H at the focus of a paraboloid and in an electric field of 0.008, m = 1: a lower bound from the local energy, built term by term

An electron moves at distance r from a nucleus of charge 1 fixed at the origin. An electric field of 0.008 is parallel to z. A hard wall confines it to r − z ≤ 6. E is the lowest level with angular momentum 1 about the z axis. In atomic units
  H = −∇²/2 + V, with V = z/125 − 1/r.
A large variational calculation gives E ≈ −0.036159 (computed). The task is to prove a lower bound without a basis set.

The configurations are |z| ≤ r with r − z ≤ 6. The lowest state is unique and has no nodes beyond those that its symmetry forces, so it is χ times a function of r and z, where χ = x + iy. As ∇²χ = 0, ∇²(χf) = χΔf, where Δf = ∇²f + 2∇χ·∇f/χ. Then
  |∇r|² = 1, |∇z|² = 1, ∇r·∇z = z/r, Δr = 4/r, Δz = 0.

The local energy of φ = χ exp(−S) is
  W = Hφ/φ = V + ΔS/2 − |∇S|²/2.
For any state ψ of this form, integration by parts gives ⟨ψ|H − W|ψ⟩ = ∫|∇ψ − ψ∇φ/φ|²/2 ≥ 0, so E ≥ inf W (Barta's inequality). Here S must be finite inside the region. It may have cusps, but no kink across a surface, which would add a delta function to W. W is concave in the coefficients of S, so optimizing them is a convex problem with one constraint for each configuration, and only a few constraints are active. Adding a multiple of f to S changes W at the rate Δf/2 − ∇S·∇f. It can raise the best bound by at most its coefficient times the sum of these rates, weighted by the active constraints' Lagrange multipliers. Limits are for ε → 0⁺. Where W diverges, the constraint is that its leading coefficient is not negative, and the rates are those of that coefficient. The rates use the printed coefficients. Multipliers and optimized values are only computed. The multipliers add up to 1, apart from those where W diverges, and negligible ones are left out. “Proved” means that W ≥ the bound, with its denominators cleared, was verified rigorously for all configurations by Bernstein subdivision. Proved bounds are rounded down, and the gaps and their percentages come from the bounds and E as printed.

Start with S = αr + βz + γ ln(6 − r + z), for which
  W = (2α − 1)/r + z/125 − 2γ/(r(6 − r + z)) − γ/(6 − r + z)² + γz/(r(6 − r + z)²) − (α − γ/(6 − r + z))²/2 − (β + γ/(6 − r + z))²/2 − z(α − γ/(6 − r + z))(β + γ/(6 − r + z))/r.
With γ = −1, β = 0.05 and α = 0.36, E ≥ −0.0435 is proved, which leaves a gap of 0.0073 to the computed E.
At the optimum, the active constraints are:
  (1) r = 3.7, z = 1.22 (at 71° to +z): multiplier 0.95
  (2) r = 2.5, z = 2.5 (along +z): W = −α²/2 − αβ − β²/2 + 4α/5 − 2γ/15 − 19/50, multiplier 0.05
  (3) r = 3, z = 2ε − 3 (at the wall, along −z): ε²W → −γ²/2 − γ/2, multiplier 0.092
Constraint (2) lies on r = ℓ, z = ℓ for some ℓ, where
  W = (6α − γ − 3)/(3ℓ) − (α + β)²/2 + ℓ/125.

Each new term comes from a scan of simple ones, with constants sized from the variational wave function. Every candidate in turn is added, with all the coefficients roughly optimized, and one is picked by how much of the gap it closes, with a penalty for a long Δf. The other candidates shown are sampled afterwards, favouring those that gain, but leaving out any that beat it or nearly tie. Pairs of the candidates shown are tried too, though some may be skipped. A pair is kept only if it looks clearly better than those tried that include the term picked and have no tiny coefficient. The search also tries dropping a term that it added earlier, or changing any constant in it. These tries are reported only when they are adopted.

Round 1. About 55 candidates are tried for a term δf, including these:
  f = ln(20 + r + z), Δf = 4/(r(20 + r + z)) − 2/(20 + r + z)² − 2z/(r(20 + r + z)²).
  f = (r − z)²/(10 + r), Δf = 2(600 + 80r + 40z + 3r² + 3rz)(r − z)/(r(10 + r)³).
  f = ln(2 + r + z), Δf = 4/(r(2 + r + z)) − 2/(2 + r + z)² − 2z/(r(2 + r + z)²).
  f = z²/(10 + r)², Δf = 2/(10 + r)² − 16z²/(r(10 + r)³) + 6z²/(10 + r)⁴.
  f = z²/(50 + r²), Δf = 2/(50 + r²) − 18z²/(50 + r²)² + 8r²z²/(50 + r²)³.
  f = z³/(10 + r)³, Δf = 6z/(10 + r)³ − 30z³/(r(10 + r)⁴) + 12z³/(10 + r)⁵.
With all the coefficients optimized again:
  f | rates at (1), (2), (3) | weighted sum | best δ | bound
  ln(20 + r + z) | −0.0023, −0.004, 0 | −0.0024 | −2.4 | −0.0384
  (r − z)²/(10 + r) | 0.066, 0, 0 | 0.063 | 0.0030 | −0.0432
  ln(2 + r + z) | −0.028, −0.044, 0 | −0.029 | −0.067 | −0.0416
  z²/(10 + r)² | 0.0051, −0.014, 0 | 0.0041 | 0.14 | −0.0430
  z²/(50 + r²) | 0.015, −0.032, 0 | 0.013 | 0.062 | −0.0429
  z³/(10 + r)³ | 0.0014, −0.0028, 0 | 0.0012 | 0.28 | −0.0432
Keep ln(20 + r + z), so that S = αr + βz + γ ln(6 − r + z) + δ ln(20 + r + z).
With δ = −2.4, γ = −1, β = 0.15 and α = 0.454, E ≥ −0.0385 is proved, which leaves a gap of 0.0023.
At the optimum, the active constraints are:
  (1) r = 4.44, z = 2.08 (at 62° to +z): multiplier 0.91
  (2) r = 1.17, z = −1.17 (along −z): multiplier 0.09
  (3) r = 3, z = 2ε − 3 (at the wall, along −z): ε²W → −γ²/2 − γ/2, multiplier 0.099
Constraint (2) lies on r = ℓ, z = −ℓ for some ℓ, where
  W = (20α + δ − 10)/(10ℓ) − ℓ/125 − γ/(ℓ(3 − ℓ)) − γ/(2(3 − ℓ)²) − (α − β − γ/(3 − ℓ))²/2.

Round 2. About 50 candidates are tried for a term ηf, including these:
  f = (r − z)⁴, Δf = 40(r − z)³/r.
  f = z²/(1 + r)², Δf = 2/(1 + r)² − 16z²/(r(1 + r)³) + 6z²/(1 + r)⁴.
  f = (r − z)², Δf = 12 − 12z/r.
  f = r², Δf = 10. It makes ε²W → −2η² at r = 1/ε, z = 1/ε, so η = 0.
  f = (r − z)³, Δf = 24r + 24z²/r − 48z.
  f = ln(10 + r), Δf = 4/(r(10 + r)) − 1/(10 + r)².
  f = z³/(10 + r)², Δf = 6z/(10 + r)² − 20z³/(r(10 + r)³) + 6z³/(10 + r)⁴.
With all the coefficients optimized again:
  f | rates at (1), (2), (3) | weighted sum | best η | bound
  (r − z)⁴ | 35, 130, 0 | 44 | 0.000020 | −0.03770
  z²/(1 + r)² | 0.017, −0.71, 0 | −0.048 | −0.0033 | −0.03834
  (r − z)² | 1.0, 4.0, 0 | 1.3 | 0.00041 | −0.03809
  (r − z)³ | 7.5, 28, 0 | 9.3 | 0.00011 | −0.03750
  ln(10 + r) | −0.0084, 0.073, 0 | −0.0011 | −0.048 | −0.03841
  z³/(10 + r)² | 0.022, 0.0074, 0 | 0.021 | 0.015 | −0.03824
Keep (r − z)³, so that S = αr + βz + γ ln(6 − r + z) + δ ln(20 + r + z) + η(r − z)³.
With η = 0.00011, δ = −2.4, γ = −1, β = 0.1484 and α = 0.4534, E ≥ −0.03753 is proved, which leaves a gap of 0.0014.
At the optimum, the active constraints are:
  (1) r = 5.07, z = 1.51 (at 73° to +z): multiplier 0.49
  (2) r = 3.3, z = 3.3 (along +z): multiplier 0.41
  (3) r = 1.77, z = −1.77 (along −z): multiplier 0.1
  (4) r = 3, z = 2ε − 3 (at the wall, along −z): ε²W → −γ²/2 − γ/2, multiplier 0.033
  (5) r = ε, z = ε (at the origin, along +z): εW → 2α − γ/3 + δ/10 − 1, multiplier 0.027

Round 3. Try other constants in the term ln(20 + r + z), written as ln(k + r + z):
  k = 3: −0.04035
  k = 10: −0.03846
  k = 50: −0.03664
Keep k = 50, so that S = αr + βz + γ ln(6 − r + z) + δ ln(50 + r + z) + η(r − z)³.
With η = 0.000116, δ = −13, γ = −1, β = 0.2892 and α = 0.5934, E ≥ −0.03666 is proved, which leaves a gap of 0.00050.
At the optimum, the active constraints are:
  (1) r = 3.4, z = 3.4 (along +z): multiplier 0.52
  (2) r = 5.16, z = 1.6 (at 72° to +z): multiplier 0.31
  (3) r = 1.77, z = −1.77 (along −z): multiplier 0.17
  (4) r = 3, z = 2ε − 3 (at the wall, along −z): ε²W → −γ²/2 − γ/2, multiplier 0.033

Round 4. About 50 candidates are tried for a term ζf, including these:
  f = z²/(5 + r²), Δf = 2/(5 + r²) − 18z²/(5 + r²)² + 8r²z²/(5 + r²)³.
  f = z², Δf = 2. It makes ε²W → −2ζ² at r = 1/ε, z = 1/ε, so ζ = 0.
  f = z/(50 + r²), Δf = 8r²z/(50 + r²)³ − 14z/(50 + r²)².
  f = ln(5 + r + z), Δf = 4/(r(5 + r + z)) − 2/(5 + r + z)² − 2z/(r(5 + r + z)²).
  f = z³/(5 + r)², Δf = 6z/(5 + r)² − 20z³/(r(5 + r)³) + 6z³/(5 + r)⁴.
  f = z³/(1 + r)², Δf = 6z/(1 + r)² − 20z³/(r(1 + r)³) + 6z³/(1 + r)⁴.
With all the coefficients optimized again:
  f | rates at (1), (2), (3), (4) | weighted sum | best ζ | bound
  z²/(5 + r²) | −0.25, 0.046, −0.53, 0 | −0.21 | −0.00072 | −0.03663
  z/(50 + r²) | −0.0099, 0.0018, 0.023, 0 | −0.00068 | −0.39 | −0.03651
  ln(5 + r + z) | −0.037, −0.024, 0.23, 0 | 0.012 | 0.046 | −0.03636
  z³/(5 + r)² | −0.18, 0.054, 0.17, 0 | −0.048 | no gain (meaning under about 1% of what is left to gain)
  z³/(1 + r)² | −0.88, 0.15, 1.3, 0 | −0.19 | no gain
Keep ln(5 + r + z), so that S = αr + βz + γ ln(6 − r + z) + δ ln(50 + r + z) + η(r − z)³ + ζ ln(5 + r + z).
With ζ = 0.05, η = 0.000118, δ = −15, γ = −1, β = 0.3206 and α = 0.62453, E ≥ −0.036364 is proved, which leaves a gap of 0.00021.
At the optimum, the active constraints are:
  (1) r = 2.95, z = −0.59 (at 102° to +z): multiplier 0.32
  (2) r = 4.4, z = 4.4 (along +z): multiplier 0.29
  (3) r = 6.22, z = 2.66 (at 65° to +z): multiplier 0.28
  (4) r = 1.2, z = 1.2 (along +z): multiplier 0.11
  (5) r = 3, z = 2ε − 3 (at the wall, along −z): ε²W → −γ²/2 − γ/2, multiplier 0.034

Round 5. About 45 candidates are tried for a term κf, including these:
  f = z³/(1 + r)³, Δf = 6z/(1 + r)³ − 30z³/(r(1 + r)⁴) + 12z³/(1 + r)⁵.
  f = (r − z)⁴.
  f = z². It makes ε²W → −2κ² at r = 1/ε, z = 1/ε, so κ = 0.
  f = 1/(2 + r + z), Δf = −8/(r(2 + r + z)³).
  f = ln(5 + r² − z²), Δf = 8/(5 + r² − z²) − 4r²/(5 + r² − z²)² + 4z²/(5 + r² − z²)².
  f = z²/(5 + r²).
With all the coefficients optimized again:
  f | rates at (1), (2), (3), (4), (5) | weighted sum | best κ | bound
  z³/(1 + r)³ | −0.019, −0.18, 0.024, −0.45, 0 | −0.10 | −0.00014 | −0.036355
  (r − z)⁴ | 61, 0, 28, 0, 0 | 27 | 0.0000037 | −0.036278
  1/(2 + r + z) | −0.00013, 0.0069, 0.0048, 0.00076, 0 | 0.0034 | 0.0096 | −0.036332
  ln(5 + r² − z²) | −0.11, 0.8, −0.16, 0.8, 0 | 0.24 | 0.00024 | −0.036356
  z²/(5 + r²) | 0.025, −0.18, 0.033, −0.24, 0 | −0.061 | no gain
Keep (r − z)⁴, so that S = αr + βz + γ ln(6 − r + z) + δ ln(50 + r + z) + η(r − z)³ + ζ ln(5 + r + z) + κ(r − z)⁴.
With κ = 0.0000037, ζ = 0.05, η = 0.000102, δ = −14.95, γ = −1, β = 0.31945 and α = 0.6237, E ≥ −0.036283 is proved, which leaves a gap of 0.00012.
At the optimum, the active constraints are:
  (1) r = 2, z = 0.4 (at 78° to +z): multiplier 0.37
  (2) r = 6.5, z = 2.3 (at 69° to +z): multiplier 0.32
  (3) r = 5.2, z = 3.6 (at 46° to +z): multiplier 0.31
  (4) r = 3, z = 2ε − 3 (at the wall, along −z): ε²W → −γ²/2 − γ/2, multiplier 0.038

Round 6. About 45 candidates are tried for a term νf, including these:
  f = 1/(2 + r + z).
  f = z²/(5 + r²).
  f = z²/(1 + r), Δf = 2/(1 + r) − 8z²/(r(1 + r)²) + 2z²/(1 + r)³.
  f = z²/(1 + r)².
One more from the sample is left out, because its weighted sum of rates is unreliable.
With all the coefficients optimized again:
  f | rates at (1), (2), (3), (4) | weighted sum | best ν | bound
  1/(2 + r + z) | 0.00045, 0.0046, 0.0058, 0 | 0.0034 | 0.0096 | −0.036253
  z²/(5 + r²) | 0.11, 0.048, −0.033, 0 | 0.046 | no gain
  z²/(1 + r) | 0.33, 0.26, −0.18, 0 | 0.15 | no gain
  z²/(1 + r)² | 0.11, 0.040, −0.026, 0 | 0.045 | 0.00019 | −0.036276
Keep 1/(2 + r + z), so that S = αr + βz + γ ln(6 − r + z) + δ ln(50 + r + z) + η(r − z)³ + ζ ln(5 + r + z) + κ(r − z)⁴ + ν/(2 + r + z).
With ν = 0.009, κ = 0.0000037, ζ = 0.063, η = 0.000102, δ = −15.2, γ = −1, β = 0.32285 and α = 0.62708, E ≥ −0.036256 is proved, which leaves a gap of 0.000097.

In all, S = 0.62708r + 0.32285z − ln(6 − r + z) − 15.2 ln(50 + r + z) + 0.000102(r − z)³ + 0.063 ln(5 + r + z) + 0.0000037(r − z)⁴ + 0.009/(2 + r + z)
gives E ≥ −0.036256. The gap is 1.3% of the first one. Optimized, all the terms give −0.036253, and leaving out one that was added earlier would give:
  without ln(50 + r + z): −0.03765
  without (r − z)³: −0.03660
  without ln(5 + r + z): −0.03636
  without (r − z)⁴: −0.036332